Conserved strings in an Ising–XXZ model on a square

Each site has a spin ½ with Pauli matrices X, Y, Z, and a string is a product of these. Find the lowest eigenvalue E₀, and the next, of
  (a) H = 2Z₁Z₂ + 2Z₁Z₄ + 2Z₂Z₃ + 2Z₃Z₄ + 3X₁X₄ + 3Y₁Y₄ + 3X₂X₃ + 3Y₂Y₃
  (b) H = Z₁Z₂ + Z₁Z₄ + Z₂Z₃ + Z₃Z₄ + 4X₂X₃ + 4Y₂Y₃ + 4X₁X₄ + 4Y₁Y₄
  (c) H = −3Z₁Z₂ − 3Z₁Z₄ − 3Z₂Z₃ − 3Z₃Z₄ + 2X₁X₂ + 2Y₁Y₂ + 2X₃X₄ + 2Y₃Y₄

Lower bounds are rounded down. Percentages come from the rounded numbers as printed.

(a) A sum Σ aP of mutually anticommuting strings squares to Σ a², so it is at least −√(Σ a²). Splitting the terms into such groups,
  2Z₁Z₂ + 3X₂X₃ ≥ −√(4 + 9) = −√13
  2Z₃Z₄ + 3Y₁Y₄ ≥ −√(4 + 9) = −√13
  2Z₂Z₃ + 3Y₂Y₃ + 3X₁X₄ + 2Z₁Z₄ ≥ −10 (term by term)
and E₀ ≥ −10 − 2√13 ≥ −17.2112.

The independent strings q₁ = Z₂Z₃, q₂ = Z₁Z₄ and q₃ = X₁X₂X₃X₄ commute with each other and with every term, so each can be set to ±1. Since Z₃Z₄ = q₁q₂·Z₁Z₂, Y₁Y₄ = −q₂·X₁X₄, X₂X₃ = q₃·X₁X₄, Y₂Y₃ = −q₁q₃·X₁X₄, Z₁Z₄ = q₂, Z₂Z₃ = q₁,
  H = 2q₂ + 2q₁ + (2 + 2q₁q₂)Z₁Z₂ + (3 − 3q₂ + 3q₃ − 3q₁q₃)X₁X₄.
Here Z₁Z₂ and X₁X₄ anticommute. In a sector their sum is traceless, and gives a square root with either sign.

Each row is a sector. Its lowest level is the constant, if any, minus the length of each vector of coefficients.
q₁ q₂ q₃ | constant | coefficients of Z₁Z₂, X₁X₄ | lowest level
+ + + | 4 | (4, 0) | 0
+ + − | 4 | (4, 0) | 0
+ − + | 0 | (0, 6) | −6
+ − − | 0 | (0, 6) | −6
− + + | 0 | (0, 6) | −6
− + − | 0 | (0, −6) | −6
− − + | −4 | (4, 12) | −4 − 4√10 ≈ −16.649
− − − | −4 | (4, 0) | −8

Each choice of the q's and of the roots' signs holds one state. So E₀ = −4 − 4√10 ≈ −16.6491, with one state. The next level is −8, and the gap is −4 + 4√10 ≈ 8.6491. The first bound was 3.4% too low.

(b) Grouping the terms,
  Z₁Z₂ + 4X₂X₃ ≥ −√(1 + 16) = −√17
  Z₃Z₄ + 4Y₁Y₄ ≥ −√(1 + 16) = −√17
  Z₂Z₃ + 4Y₂Y₃ + 4X₁X₄ + Z₁Z₄ ≥ −10 (term by term)
and E₀ ≥ −10 − 2√17 ≥ −18.2463.

Since Z₃Z₄ = q₁q₂·Z₁Z₂, Y₂Y₃ = −q₁·X₂X₃, X₁X₄ = q₃·X₂X₃, Y₁Y₄ = −q₂q₃·X₂X₃, Z₁Z₄ = q₂, Z₂Z₃ = q₁,
  H = q₂ + q₁ + (1 + q₁q₂)Z₁Z₂ + (4 − 4q₁ + 4q₃ − 4q₂q₃)X₂X₃.
Here Z₁Z₂ and X₂X₃ anticommute. In a sector their sum is traceless, and gives a square root with either sign.

q₁ q₂ q₃ | constant | coefficients of Z₁Z₂, X₂X₃ | lowest level
+ + + | 2 | (2, 0) | 0
+ + − | 2 | (2, 0) | 0
+ − + | 0 | (0, 8) | −8
+ − − | 0 | (0, −8) | −8
− + + | 0 | (0, 8) | −8
− + − | 0 | (0, 8) | −8
− − + | −2 | (2, 16) | −2 − 2√65 ≈ −18.125
− − − | −2 | (2, 0) | −4

Each choice of the q's and of the roots' signs holds one state. So E₀ = −2 − 2√65 ≈ −18.1245, with one state. The next level is −8, and the gap is −6 + 2√65 ≈ 10.1245. The first bound was 0.67% too low.

(c) Grouping the terms,
  −3Z₂Z₃ + 2Y₃Y₄ ≥ −√(9 + 4) = −√13
  2X₃X₄ − 3Z₁Z₄ ≥ −√(4 + 9) = −√13
  2X₁X₂ − 3Z₁Z₂ + 2Y₁Y₂ − 3Z₃Z₄ ≥ −10 (term by term)
and E₀ ≥ −10 − 2√13 ≥ −17.2112.

The independent strings q₁ = Z₁Z₂, q₂ = Z₃Z₄ and q₃ = X₁X₂X₃X₄ commute with each other and with every term, so each can be set to ±1. Since Z₂Z₃ = q₁q₂·Z₁Z₄, Y₁Y₂ = −q₁·X₁X₂, X₃X₄ = q₃·X₁X₂, Y₃Y₄ = −q₂q₃·X₁X₂, Z₁Z₂ = q₁, Z₃Z₄ = q₂,
  H = −3q₁ − 3q₂ + (−3 − 3q₁q₂)Z₁Z₄ + (2 − 2q₁ + 2q₃ − 2q₂q₃)X₁X₂.
Here Z₁Z₄ and X₁X₂ anticommute. In a sector their sum is traceless, and gives a square root with either sign.

q₁ q₂ q₃ | constant | coefficients of Z₁Z₄, X₁X₂ | lowest level
+ + + | −6 | (−6, 0) | −12
+ + − | −6 | (−6, 0) | −12
+ − + | 0 | (0, 4) | −4
+ − − | 0 | (0, −4) | −4
− + + | 0 | (0, 4) | −4
− + − | 0 | (0, 4) | −4
− − + | 6 | (−6, 8) | −4
− − − | 6 | (−6, 0) | 0

Each choice of the q's and of the roots' signs holds one state. So E₀ = −12, with two states. The next level is −4, and the gap is 8. The first bound was 43% too low.